Bosons with frustrated hopping on the star lattice at fixed chemical potential: moment bootstrap

Each site of the infinite star lattice (the 3.12.12 tiling, whose triangles are joined by link bonds) holds any number of bosons, n = b†b. A site has 2 triangle bonds and 1 link bond.
H = Σ_triangle (b_i†b_j + h.c.) + ¼ Σ_link (b_i†b_j + h.c.) + 6 Σ n_i(n_i − 1) − 17 Σ n_i.
Bound e, the lowest energy per site over all particle numbers.

Bounds and proved ranges are rounded outwards (lower ends down, upper ends up). Gaps come from the rounded bounds.

For a first lower bound, dropping (b_i + b_j)†(b_i + b_j) ≥ 0 from every bond leaves 6n(n − 1) − (77/4)n on each site. For n = 0, 1, 2, … this convex function starts 0, −77/4, −53/2, −87/4, −5, so e ≥ −53/2.

Trial states give the upper bounds −22.002 from a mean-field product with ⟨n⟩ = 2.00 and |⟨b⟩| = 0.31; −22.654 from a product of clusters of 3 sites.

The bootstrap works with the moments of a large periodic lattice's ground state, which stays a ground state when averaged over the space group, complex conjugation and the global phase. Let 1 be a neighbour of site 0 across a triangle bond and 2 be a neighbour across a link bond, and average over the choices. Then
e = −17⟨n⟩ + 6⟨b†²b²⟩ + 2⟨b₀†b₁⟩ + ¼⟨b₀†b₂⟩.
Minimizing this under constraints that the ground state obeys gives a lower bound. For any operators O, the matrix ⟨O†O′⟩ is positive (positivity), and ⟨[H, O]⟩ = 0 (stationarity). As no O can lower the energy, the matrix G(O, O′) = ½⟨O†[H, O′] + O′†[H, O]⟩ is positive too (stability). For example,
G(b, b) = 17⟨n⟩ − 12⟨b†²b²⟩ − 2⟨b₀†b₁⟩ − ¼⟨b₀†b₂⟩
G(b†, b†) = −17 + 7⟨n⟩ + 12⟨b†²b²⟩ + 2⟨b₀†b₁⟩ + ¼⟨b₀†b₂⟩
G(n, n) = −2⟨b₀†b₁⟩ − ¼⟨b₀†b₂⟩
G(b², b²) = 22⟨b†²b²⟩ − 24⟨b†³b³⟩ − 4⟨b₀†²b₀b₁⟩ − ½⟨b₀†²b₀b₂⟩
G(b†b², b†b²) = 5⟨b†²b²⟩ − 19⟨b†³b³⟩ − 12⟨b†⁴b⁴⟩ − 4⟨b₀†²b₀b₁⟩ − ½⟨b₀†²b₀b₂⟩ − 2⟨b₀†³b₀²b₁⟩ − ¼⟨b₀†³b₀²b₂⟩
G(b†², b†²) = −44 + 56⟨n⟩ + 122⟨b†²b²⟩ + 24⟨b†³b³⟩ + 8⟨b₀†b₁⟩ + ⟨b₀†b₂⟩ + 4⟨b₀†²b₀b₁⟩ + ½⟨b₀†²b₀b₂⟩
G(b, b†b²) = 5⟨b†²b²⟩ − 12⟨b†³b³⟩ − 2⟨b₀†²b₀b₁⟩ − ¼⟨b₀†²b₀b₂⟩

The first rung is positivity for the operators 1, b₀², b₀³, and b, b† and n on site 0 and its 3 neighbours. Later rungs add stationarity and stability, which grow with the moments in use, and these groups of operators with their adjoints (not counting any that the first rung has):
hops (6 operators): b_i†b_j, n_j on bonds at site 0
far (36 operators): b within four steps
two-step (14 operators): b_i†b_k for two-step paths that contain site 0, other than the hops
cubics (32 operators): b_i, n_i b_i, n_i b_j, b_i†b_j² on the hops' bonds
pairs (13 operators): b_i², b_i b_j there
quartics (19 operators): b_i†²b_i², b_i†²b_i b_j, n_i n_j there
integers: ⟨O†(n₀ − m)(n₀ − m − 1)O′⟩ is positive, for m = 0…3 and O of degree 2 or less
Each dual certificate is checked in interval arithmetic. Its residual is controlled by a priori bounds ⟨b†ᵏbᵏ⟩ ≤ 2.7, 4.2, 4.9, 3.6, … for k = 1, 2, …, which follow from G(bᵏ, bᵏ) ≥ 0.

Each row keeps the earlier constraints. Where there was a choice, the first column shows the gap that each candidate would leave, and the best was taken. Gaps to −22.654 are relative to the size of the best trial state's hopping energy, which is 1.06.
gap if added | added | moments | largest matrix | e ≥ | gap | seconds (other candidates excluded)
– | first rung | 9 | 5 | −24.503 | 174% | 0.02
– | stationarity and stability | 16 | 5 | −24.503 | 174% | 0.02
hops 35%, far 174%, two-step 108%, cubics 97%, pairs 174%, quartics 104%, integers 174% | hops | 60 | 11 | −23.021 | 35% | 0.02
far 35%, two-step 17%, cubics 25%, pairs 28%, quartics 16%, integers 35% | quartics | 141 | 30 | −22.820 | 16% | 0.07
far 15%, two-step 9.2%, cubics 13%, pairs 16%, integers 15% | two-step | 187 | 44 | −22.751 | 9.2% | 0.09
far 9.0%, cubics 7.3%, pairs 9.2%, integers 8.8% | cubics | 323 | 44 | −22.731 | 7.3% | 0.2
far 6.5%, pairs 7.3%, integers 6.1% | integers | 329 | 44 | −22.719 | 6.1% | 0.3
far 5.4%, pairs 6.1% | far | 777 | 44 | −22.711 | 5.4% | 1
– | pairs | 777 | 44 | −22.711 | 5.4% | 2
The last rung has 129 stationarity equations. Its gap is 26% without stability, 13% without quartics, 10% without two-step, 8.8% without hops, 8.6% without cubics, 6.5% without integers, 6.1% without far, 5.8% without stationarity and still 5.4% without pairs.

Some optimal moments of the first and last rungs follow. They are uncertified, and quantities at an optimum use their unrounded values. Extremizing a moment on the last rung, with the energy held below the best trial state's, proves a range for it. A dash marks a first-rung moment that isn't in e.
moment | first rung | last rung | proved range
⟨n⟩ | 2.021 | 1.997 | 1.960 to 2.027
⟨b†²b²⟩ | 2.06 | 2.07 | 1.98 to 2.18
⟨b₀†b₁⟩ | −1.01 | −0.54 | −0.60 to −0.48
⟨b₀†b₂⟩ | −2.02 | −0.42 | −0.70 to −0.03
⟨n₀n₁⟩ | – | 3.95 | 3.80 to 4.08
⟨b†³b³⟩ | – | 0.24 | 0.17 to 0.39
At the last optimum, G(b, b†b²)² ≤ G(b, b) G(b†b², b†b²) reads 9.28² ≤ 10.3 × 10.4. The bounds leave open whether the density is exactly 2. In all, −22.711 ≤ e ≤ −22.654. Fitted to the last rung's moments, the operator A ≈ b₀ − 0.98n₀b₀ − 0.093 Σ_triangle b_j + 0.048 Σ_link b_j − 0.088n₀ Σ_triangle b_j − 0.041n₀ Σ_link b_j + 0.12 Σ_triangle n_j b_j − 0.054 Σ_link n_j b_j has ⟨A†A⟩ = 0.043 before rounding, against 2.0 for its first term alone, so its square is a nearly tight constraint.

With stationarity, stability, hops, quartics and two-step added, at other chemical potentials:
coefficient of Σ n | e ≥ | trial state's e | ⟨n⟩
−11 | −11.80 | −11.48 | 1.11 to 1.78
−14 | −16.95 | −16.65 | 1.64 to 2.03
−20 | −29.03 | −28.65 | 1.96 to 2.47
−23 | −36.06 | −35.05 | 2.06 to 2.87